Is there a gap in a qutrit chain with the moves 01 ↔ 10, 11 ↔ 22 and 12 ↔ 21?

Each site of an infinite chain has the states |0⟩, |1⟩, |2⟩, and H = Σhᵢ, where hᵢ acts on 2 consecutive sites as P₁ + P₂ + 2P₃ + 2P₄, with orthogonal projectors on
P₁: |01⟩ − 3|10⟩
P₂: 2|11⟩ − 3|22⟩
P₃: 2|12⟩ − |21⟩
P₄: |20⟩
Bound Δ, the infimum of the positive spectrum over all finite defects and domain walls between zero-energy states.

All bounds are rounded outwards (lower ones down, upper ones up). The percentage width comes from the printed bounds, as does the percentage after “at least”, which is rounded down.

The moves conserve the count N(1) + N(2). Up to period 3, the repeating pattern on which no term acts is 0.

Upper bounds. H maps a finite defect in such patterns only to other shapes and positions of it, and any positive level among these is at least Δ (z is the Bloch phase per step, tried at ±1). A search of hundreds of defects for low levels gave this example:
- …000 1 000… only hops, in steps of 1. On it 10H = 10 − 3z − 3z⁻¹. At z = 1 this is 2/5.

On 3 sites, h₁+h₂ splits the strings on which it acts into connected classes:
001 010 100: [[1,−3,0], [−3,10,−3], [0,−3,9]]/10, eigenvalues 0, 7/10, 13/10
011 022 101 110 220: [[53,−60,−39,0,0], [−60,90,0,0,0], [−39,0,130,−39,0], [0,0,−39,157,−60], [0,0,0,−60,350]]/130, eigenvalues 0.00141, 0.734, 1.04, 1.39, …
012 021 102: [[17,−8,−3], [−8,4,0], [−3,0,9]]/10, characteristic polynomial x(25x² − 75x + 46), eigenvalues 0, (15 − √41)/10, (15 + √41)/10
020 (and 2 more with this spectrum): 2
111 122 212 221: [[40,−30,0,−30], [−30,149,−52,0], [0,−52,130,−52], [−30,0,−52,71]]/65, characteristic polynomial (x − 1)(4225x³ − 21125x² + 24846x − 1296), eigenvalues 0.0547, 1, 1.76, 3.18
112 121 211 222: [[124,−52,0,−30], [−52,130,−52,0], [0,−52,46,−30], [−30,0,−30,90]]/65, characteristic polynomial 4225x⁴ − 25350x³ + 47596x² − 29392x + 1296, eigenvalues 0.0477, 1.34, 1.59, 3.03
120 201 210: [[36,0,−8], [0,21,−3], [−8,−3,13]]/10, characteristic polynomial 25x³ − 175x² + 356x − 204, eigenvalues 0.976, 2.17, 3.86

A short certificate, checked exactly, is M = 0.77{h₁,h₂} + 0.22{h₂,h₃} + 0.01{h₃,h₄} + 0.6{h₁,h₃} + 0.4{h₂,h₄} + {h₁,h₄} + ΣᵢΣ_P aᵢ(P) g(P) Pᵢ ≥ 0, where h = Σg(P) P:
projector | g | a₁, a₂, a₃, a₄ | g − Σa
P₁ | 1 | 0.49, 0.24, 0.05, 0.01 | 0.21
P₂ | 1 | −0.1, 0, 0.02, 0.87 | 0.21
P₃ | 2 | 0.15, 0.9, 0.6, 0.14 | 0.21
P₄ | 2 | 0.12, 1.1, 0.4, 0.17 | 0.21
The anticommutators have total weight 1 at each distance up to 3, as in H², and farther terms commute and have products ≥ 0. So the translates of M add up to at most H² − 0.21H, and Δ ≥ 0.21.

Lower bounds. Let εₘ be the least nonzero level of m consecutive terms with open ends. Terms more than 1 apart commute, so their products are ≥ 0, and ‖h‖ ≤ 2. Squaring the block and adding its translates, as Knabe did, then gives Δ ≥ (mεₘ − 2)/(m − 1), which no length below makes positive. More flexibly, a semidefinite program makes Σᵢⱼhᵢhⱼ/(m − |i − j|) − γΣhᵢ/m + Y⊗1 − 1⊗Y ≥ 0 on the block, where Y acts on the excited states of m − 1 terms, within each class of strings that they connect. Over all translates Y cancels and only distant products are missing, so H² ≥ γH and Δ ≥ γ.
m | largest matrix | εₘ ≥ | in the class of | unknowns in Y | γ | seconds
2 | 5 | 0.00141 | 011 | 4 | fails (≈ −1.2) | 0.02
3 | 12 | 0.00142 | 0011 | 50 | 0.389 | 0.06
4 | 28 | 0.00142 | 00011 | 315 | 0.399999 | 0.1
5 | 66 | 0.00142 | 000011 | – | not run | 0.04
6 | 168 | 0.00142 | 0000011 | – | not run | 0.1

What mattered at m = 4. Each version of that inequality is limited by a worst block state (uncertified), whose products at distance 0, 1, … add up to about the best γ, in units of its energy. With Y = 0 it has ≈0, 1, 59, 40% of its energy on successive terms, whereas Y forces equal shares.
version | % of its energy in the leading parts of h | products by distance | γ
Y = 0 | P₂: 58, P₄: 25, P₁: 17 | 1.247, −1.658, 0.010, 0.0002 | none
no products beyond distance 1 | P₃: 88, P₂: 12 | 1.883, −1.601 | 0.281
full | P₁: 100 | 1.000, −0.600, ≈0, ≈0 | 0.399999

So 0.399999 ≤ Δ ≤ 2/5, a width of under 0.001% of the upper bound. The level ε₆ ≤ 0.00143, with ≈0, ≈0, ≈0, 1, 60, 39% of its energy on successive terms, lies at least 99% below Δ: the ends put it inside the bulk gap.